⁶⁰Zn in the p3/2–f5/2–p1/2–g9/2 shell model with a Gaussian force, spin 0

⁶⁰Zn is modelled as two protons and two neutrons outside an inert ⁵⁶Ni core, in the finite basis of the orbits 1p3/2, 0f5/2, 1p1/2 and 0g9/2 at ε = 0, 0.8, 1.1 and 3.5 MeV. They interact only through the force v exp(−r₁₂²/(0.8 b)²), for oscillator orbitals of length b, with v = −48, −32, 0 and 0 MeV in triplet-even, singlet-even, triplet-odd and singlet-odd states. Bound E, the lowest of the 141 levels with spin I = 0 and either parity.

Bounds are rounded outwards (lower ones down, upper ones up). Gaps come from the printed numbers, and each set of other percentages is rounded to sum to 100%, counting any unlisted rest.

Some diagonal elements of the interaction V, in MeV:
p3/2–p3/2, J = 0…3: −1.25, −1.17, −0.37, −1.66
p3/2–f5/2, J = 1…4: −2.04, −0.96, −0.63, −0.96 (T = 0) and 0, −0.13, −0.05, −0.51 (T = 1)
f5/2–f5/2, J = 0…5: −1.15, −1.17, −0.38, −0.78, −0.16, −1.62
Between J = 0 pairs in p3/2, f5/2, p1/2, g9/2, V ≈ [−1.25, −0.47, −0.89, −0.59; −0.47, −1.15, −0.33, −1.11; −0.89, −0.33, −0.63, −0.42; −0.59, −1.11, −0.42, −1.30].

Average over all determinants of protons (p3/2)², neutrons (p3/2)². Pair counts times means of the unrounded V, isospin 0 then 1, are 2.5·(−1.512) + 3.5·(−0.516) for p3/2–p3/2. With Σε = 0, this centroid, taken without regard to spin, is −5.59.

H is the sum over 6 pairs of V + (ε₁ + ε₂)/3, whose lowest eigenvalues, with their (J, T), are at least −3.032 (1⁺, 0), −2.348 (1⁺, 0), −2.331 (0⁺, 1) and −1.741 (3⁺, 0). So E ≥ 6·(−3.032) ≥ −18.20. By Yang's bound one pair state holds at most 4·42/(2·44) = 21/11 pairs, so filling the multiplets gives E ≥ (63/11)·(−3.032) + (3/11)·(−2.348) ≥ −18.01.

Minimizing ⟨H⟩ over two-body density matrices that obey necessary conditions gives a lower bound. Coupled to good angular momentum, the matrix has 133 entries, with ⟨I²⟩ = 0. D, Q and G require ⟨O†O⟩ ≥ 0 for O = aa, a†a† and a†a, and T1 and T2 require ⟨O†O + OO†⟩ ≥ 0 for a†a†a† and a†a†a, in blocks labelled by the rank, parity and isospin of O. Where a row's optimum clearly violates a block not yet imposed, one is named.
conditions | blocks, largest size | E ≥ | gap | violated eigenvalue | time
D | 26, 6 | −16.56 | 103% | G(0⁺, 1): −0.50 | 60 ms
DQ | 52, 6 | −16.56 | 103% | G(0⁺, 1): −0.50 | 0.1 s
DG | 58, 9 | −11.54 | 10% | T2(1/2⁻, 1/2): −0.060 | 0.3 s
DQG | 84, 9 | −11.54 | 10% | T2(1/2⁻, 1/2): −0.060 | 0.3 s
+T1 | 130, 34 | −11.54 | 10% | T2(1/2⁻, 1/2): −0.060 | 2 s
+T2 | 181, 102 | −11.10 | 2.0% | – | 21 s
From above, diagonalization in the better parity sector (2,533 states, 0.2 s) gives −10.99. So −11.10 ≤ E ≤ −10.99 MeV, with the lower bound from the +T2 row, whose own certificate isn't printed. Gaps to that upper bound are shares of 5.40 MeV, the trial state's gain below the centroid.

In the trial state, the DQG certificate's squares make up its gap of 0.55 MeV (D 61%, G 39%). Of its 32 G blocks, these matter most. Listed, from unrounded values, are the lowest eigenvalue at the DQ optimum, the MeV lost if the block is dropped, its squares' value in the trial state, and the main transitions in its leading square (where that is well determined).
block | eigenvalue | loss | value | transitions
(1⁺, 0) | −0.46 | 1.2 | 0.07 | –
(0⁺, 1) | −0.50 | 0.60 | 0.003 | 61% g9/2→g9/2, 21% f5/2→f5/2, 12% p3/2→p3/2
(3⁻, 0) | −0.01 | 0.045 | 0.03 | 96% g9/2→p3/2
(2⁺, 0) | −0.17 | 0.041 | 0.05 | 51% f5/2→p1/2, 34% f5/2→p3/2, 11% p1/2→f5/2
(5⁻, 0) | −0.01 | 0.021 | 0.03 | 54% g9/2→p1/2, 39% g9/2→p3/2
(7⁻, 0) | −0.003 | 0.0071 | 0.01 | 87% g9/2→f5/2, 13% f5/2→g9/2

The orbits' occupations (uncertified), and the number of pairs in the fullest J = 0 isotriplet:
optimum | p3/2 | f5/2 | p1/2 | g9/2 | pairs
DQ | 2.22 | 0.44 | 0.98 | 0.36 | <0.001
DQG | 2.56 | 0.42 | 0.93 | 0.09 | 1.07
+T1 | 2.56 | 0.42 | 0.93 | 0.09 | 1.07
+T2 | 2.86 | 0.24 | 0.84 | 0.06 | 1.50
diagonalization | 2.87 | 0.21 | 0.88 | 0.05 | 1.53

The lowest level of each of these spins, with the same H, has these two lower bounds and upper bound:
I | DQG | +T2 | E ≤
0 | −11.54 | −11.10 | −10.99
2 | −11.39 | −10.98 | −10.02
4 | −10.71 | −10.25 | −8.23
6 | −9.44 | −8.99 | −6.09
8 | −7.62 | −7.23 | −4.30
10 | −5.27 | −4.97 | −1.11
Above the I = 0 level, I = 2 lies at 0.01 to 1.08, I = 4 lies at 0.74 to 2.87 and I = 6 lies at 2.00 to 5.01 MeV, and I = 8 and 10 lie above it too.